A ladder of bounds on the lowest ¹Ag, ³B₃u and ¹B₃u levels of He₂H₂⁴⁺ (60° rhombus, R = 2.5 bohr)

Two electrons move in the continuum around fixed nuclei: He(1), H(1), He(2) and H(2) go round a rhombus of side R, whose angle at He(1) is 60°, where R = 2.5. In atomic units Ĥ = h₁ + h₂ + 1/r₁₂, with h = −∇²/2 − 2/r_He(1) − 1/r_H(1) − 2/r_He(2) − 1/r_H(2). Energies omit the nuclear repulsion, 1/2.5 + 4·2/2.5 + 4/4.33 ≈ 4.524. The point group is D2h, with He(1) at (2.17, 0, 0), H(1) at (0, 1.25, 0), He(2) at (−2.17, 0, 0) and H(2) at (0, −1.25, 0). In each of the sectors ¹Ag (totally symmetric), ³B₃u (transforming like x) and ¹B₃u, the levels are E₀ ≤ E₁ ≤ …, with each multiplet counted once. Enclose E₀.

Bounds are rounded outwards (lower ones and ρ down, upper ones up). Percentage gaps come from the printed numbers.

The simplest bound unites the centres. With the hydrogen-like g_A = −∇²/2 − 6/r_A, h = (1/3)g_He(1) + (1/6)g_H(1) + (1/3)g_He(2) + (1/6)g_H(2), so dropping the repulsion and filling each g's shells gives at least −36 for singlets (1s²) and −22.5 for triplets (1s 2s). The states of h below −0.87 are counted by the eigenvalues above 1 of its Birman–Schwinger kernel. Expanding that in 2024 Sturmians, with a bound on the rest, shows that eigenvalue number 27 is at most 0.981, so there are only 26: 7×ag + 5×b₃u + 4×b₂u + 4×b₁u + 2×b₁g + 2×b₂g + b₃g + au. Gaussian orbitals |i⟩ approximate those, and b₃g + 3×ag + 2×b₃u + b₂u + b₁g + b₁u + b₂g more allow for correlation. Bounds on their residuals prove h ≥ Σ eᵢ|i⟩⟨i| − 0.87(1 − P), where P projects on all 36. These are the main ones used below, with their radius about the centre of charge, their mean inverse distance from each kind of centre (which shows where they sit) and their e:

orbital | √⟨r²⟩ | ⟨1/r_He(1)⟩ | ⟨1/r_H(1)⟩ | e
1ag | 2.17 | 1.05 | 0.44 | −3.3107
1b₃u | 2.25 | 1.11 | 0.41 | −3.2761
2ag | 1.65 | 0.55 | 0.77 | −2.5258
2b₃u | 2.3 | 0.56 | 0.50 | −1.5920
3ag | 3.0 | 0.36 | 0.42 | −1.5236

¹Ag has 10·11/2 (ag⊗ag) + 7·8/2 (b₃u⊗b₃u) + 5·6/2 (b₂u⊗b₂u) + 5·6/2 (b₁u⊗b₁u) + 3·4/2 (b₁g⊗b₁g) + 3·4/2 (b₂g⊗b₂g) + 2·3/2 (b₃g⊗b₃g) + 1·2/2 (au⊗au) = 129 configurations. ³B₃u has 10·7 (ag⊗b₃u) + 5·3 (b₂u⊗b₁g) + 5·3 (b₁u⊗b₂g) + 2·1 (b₃g⊗au) = 102 configurations. ¹B₃u has 10·7 (ag⊗b₃u) + 5·3 (b₂u⊗b₁g) + 5·3 (b₁u⊗b₂g) + 2·1 (b₃g⊗au) = 102 configurations. Without repulsion a configuration has its bare energy, the sum of its e. A state with an electron outside P is only known to lie above −3.3107 − 0.87 = −4.1807, a ceiling on every bound from these orbitals. Bazley's projection restores part of the repulsion: by Cauchy–Schwarz, 1/r₁₂ is at least the operator that is (Q r₁₂ Q)⁻¹ on a set Q of configurations and 0 elsewhere, so that replacement lowers every level.

Alone in Q, a configuration is lifted by 1/⟨r₁₂⟩, which is less than its true ⟨1/r₁₂⟩, while the others stay at their bare energies. The lowest few are:

sector | configuration | bare | ⟨r₁₂⟩ | bare + 1/⟨r₁₂⟩ | ⟨1/r₁₂⟩
¹Ag | (1ag)² | −3.3107 − 3.3107 = −6.6214 | 2.631 | −6.24 | 0.702
¹Ag | (1b₃u)² | −3.2761 − 3.2761 = −6.5522 | 2.677 | −6.18 | 0.746
¹Ag | 1ag 2ag | −3.3107 − 2.5258 = −5.8365 | 2.463 | −5.43 | 0.574
¹Ag | (2ag)² | −2.5258 − 2.5258 = −5.0516 | 2.126 | −4.58 | 0.630
³B₃u | 1ag 1b₃u | −3.3107 − 3.2761 = −6.5868 | 4.144 | −6.35 | 0.253
³B₃u | 1b₃u 2ag | −3.2761 − 2.5258 = −5.8019 | 2.745 | −5.44 | 0.422
³B₃u | 1ag 2b₃u | −3.3107 − 1.5920 = −4.9027 | 2.865 | −4.55 | 0.446
³B₃u | 1b₃u 3ag | −3.2761 − 1.5236 = −4.7997 | 3.521 | −4.52 | 0.344
¹B₃u | 1ag 1b₃u | −3.3107 − 3.2761 = −6.5868 | 1.169 | −5.73 | 1.19
¹B₃u | 1b₃u 2ag | −3.2761 − 2.5258 = −5.8019 | 2.454 | −5.39 | 0.548
¹B₃u | 1ag 2b₃u | −3.3107 − 1.5920 = −4.9027 | 2.769 | −4.54 | 0.553
¹B₃u | 1b₃u 3ag | −3.2761 − 1.5236 = −4.7997 | 3.495 | −4.51 | 0.369

With Q made of all configurations of the lowest orbitals (24 s in all), each sector's first two levels are bounded as follows:

orbitals | size of Q in ¹Ag | E₀ ≥ | E₁ ≥ | size of Q in ³B₃u | E₀ ≥ | E₁ ≥ | size of Q in ¹B₃u | E₀ ≥ | E₁ ≥
1 | 1 | −6.5522 | −6.2414 | 0 | −6.5868 | −5.8019 | 0 | −6.5868 | −5.8019
2 | 2 | −6.3468 | −5.8365 | 1 | −6.3455 | −5.8019 | 1 | −5.8019 | −5.7315
3 | 4 | −6.3437 | −5.7349 | 2 | −6.3419 | −5.4258 | 2 | −5.7391 | −5.3221
4 | 5 | −6.3436 | −5.7335 | 2 | −6.3419 | −5.4258 | 2 | −5.7391 | −5.3221
6 | 7 | −6.3435 | −5.7314 | 3 | −6.3418 | −5.4250 | 3 | −5.7376 | −5.3218
9 | 13 | −6.3414 | −5.7247 | 8 | −6.3398 | −5.4088 | 8 | −5.7287 | −5.2985
13 | 23 | −6.3412 | −5.7152 | 15 | −6.3394 | −5.4066 | 15 | −5.7186 | −5.2944
26 | 71 | −6.3406 | −5.7079 | 52 | −6.3389 | −5.4030 | 52 | −5.7112 | −5.2837
31 | 95 | −6.3402 | −5.6950 | 73 | −6.3383 | −5.4001 | 73 | −5.6983 | −5.2765
36 | 129 | −6.3396 | −5.6753 | 102 | −6.3379 | −5.3980 | 102 | −5.6782 | −5.2556

For a normalized ψ of K symmetrized correlated Gaussians, λ = ⟨Ĥ⟩ is an upper bound and r = (Ĥ − λ)ψ is the residual. If λ < ρ ≤ E₁, then (Ĥ − E₀)(Ĥ − ρ) ≥ 0, which gives Temple's E₀ ≥ λ − ‖r‖²/(ρ − λ). Even with half its kinetic energy, h is certified to stay above −6.7. So with T the electrons' kinetic energy and any s > 0, Ĥ + c ≥ (T + s)/2 for c = 13.4 + s/2. Dividing the product by Ĥ + c discounts the residual's short wavelengths, and gives the weighted bound E₀ ≥ λ − μ(ρ + c)/(ρ − λ) for a certified μ ≥ 2⟨r|(T + s)⁻¹|r⟩. Both norms are rounded up far enough to cover the rounding of λ.

¹Ag has ρ = −5.676, s = 2 and c = 14.4:

K | λ | ‖r‖² | μ | Temple's bound | weighted bound | seconds
4 | −6.305 | 5.76 | 0.0563 | −15.47 | −7.086 | 0.2
8 | −6.3297 | 2.58 | 0.0113 | −10.28 | −6.4806 | 0.3
16 | −6.3340 | 1.51 | 0.00198 | −8.63 | −6.3603 | 0.7
32 | −6.33479 | 0.610 | 0.000245 | −7.261 | −6.33804 | 2.1
64 | −6.334883 | 0.258 | 2.65×10⁻⁵ | −6.727 | −6.335234 | 7.1
128 | −6.3348921 | 0.106 | 2.29×10⁻⁶ | −6.496 | −6.3349225 | 26
256 | −6.33489282 | 0.0584 | 3.91×10⁻⁷ | −6.4236 | −6.33489800 | 98

In the last row ρ − λ = 0.65889282, so the weighted bound subtracts 3.91×10⁻⁷·8.724/0.65889282 ≤ 0.00000518.

³B₃u has ρ = −5.398, s = 5 and c = 15.9:

K | λ | ‖r‖² | μ | Temple's bound | weighted bound | seconds
2 | −6.235 | 8.50 | 0.175 | −16.4 | −8.431 | 0.08
4 | −6.305 | 5.76 | 0.0479 | −12.66 | −6.860 | 0.2
8 | −6.3292 | 2.74 | 0.00718 | −9.28 | −6.4102 | 0.3
16 | −6.3326 | 1.08 | 0.00122 | −7.49 | −6.3464 | 0.7
32 | −6.33324 | 0.583 | 0.000140 | −6.957 | −6.33482 | 2.1
64 | −6.333298 | 0.200 | 1.16×10⁻⁵ | −6.548 | −6.333429 | 6.9
128 | −6.3333030 | 0.0791 | 9.98×10⁻⁷ | −6.4179 | −6.3333143 | 25

In the last row ρ − λ = 0.9353030, so the weighted bound subtracts 9.98×10⁻⁷·10.502/0.9353030 ≤ 0.0000113.

¹B₃u has ρ = −5.256, s = 5 and c = 15.9:

K | λ | ‖r‖² | μ | Temple's bound | weighted bound | seconds
4 | −5.566 | 4.58 | 0.0976 | −20.4 | −8.918 | 0.2
8 | −5.610 | 3.26 | 0.0342 | −14.82 | −6.639 | 0.4
16 | −5.626 | 1.93 | 0.00821 | −10.85 | −5.863 | 0.9
32 | −5.6303 | 0.902 | 0.00135 | −8.05 | −5.6687 | 2.2
64 | −5.63095 | 0.344 | 0.000142 | −6.549 | −5.63499 | 6.8
128 | −5.631012 | 0.130 | 1.37×10⁻⁵ | −5.978 | −5.631401 | 24
256 | −5.6310175 | 0.0620 | 2.11×10⁻⁶ | −5.797 | −5.6310774 | 92

In the last row ρ − λ = 0.3750175, so the weighted bound subtracts 2.11×10⁻⁶·10.644/0.3750175 ≤ 0.0000599.

Here are the lower bounds together. In brackets is each one's gap to the best upper bound, relative to the ionization energy (the ion's ground energy, from a separate trial function, less this level's upper bound: −3.309 + 6.334 = 3.025 for ¹Ag, −3.309 + 6.333 = 3.024 for ³B₃u, −3.309 + 5.631 = 2.322 for ¹B₃u).

method | ¹Ag | ³B₃u | ¹B₃u
united centres | −36 (981%) | −22.5 (535%) | −36 (1308%)
bare | −6.6214 (9.5%) | −6.5868 (8.4%) | −6.5868 (41%)
Bazley, one configuration | −6.5522 (7.2%) | −6.3455 (0.40%) | −5.8019 (7.4%)
Bazley, 36 orbitals | −6.3396 (0.16%) | −6.3379 (0.15%) | −5.6782 (2.0%)
Temple | −6.4236 (2.9%) | −6.4179 (2.8%) | −5.797 (7.1%)
weighted | −6.33489800 (0.00017%) | −6.3333143 (0.00037%) | −5.6310774 (0.0026%)
E₀ ∈ | [−6.33489800, −6.33489282] | [−6.3333143, −6.3333030] | [−5.6310774, −5.6310175]

³B₃u − ¹Ag is in [0.00157852, 0.00159500], and the first row whose bound on ³B₃u proves that order is "weighted". ¹B₃u − ¹Ag is in [0.70381542, 0.70388050], and the first row whose bound on ¹B₃u proves that order is "Bazley, one configuration". Adding at least 4.523 for the centres puts ¹Ag above −1.812, at least 2.188 above separated ground-state He⁺ + He⁺ + H⁺ + H⁺ (−2 − 2 = −4). Adding at least 4.523 for the centres puts ³B₃u above −1.811, at least 2.189 above separated ground-state He⁺ + He⁺ + H⁺ + H⁺. The lowest triplet is ³B₃u, as the same methods give ³Ag ≥ −5.4292, ³B₂u ≥ −5.1571, ³B₁g ≥ −5.1229 and at least −4.8083 in every other sector. The last trial functions have these means, which are not bounds (Σ runs over the electrons, and equivalent centres are averaged):

state | kinetic energy | r₁₂ | 1/r₁₂ | Σ1/r_He(1) | Σ1/r_H(1)
¹Ag | 3.844 | 4.20 | 0.248 | 2.184 | 0.845
³B₃u | 3.866 | 4.21 | 0.246 | 2.190 | 0.842
¹B₃u | 2.647 | 1.98 | 0.689 | 1.720 | 1.043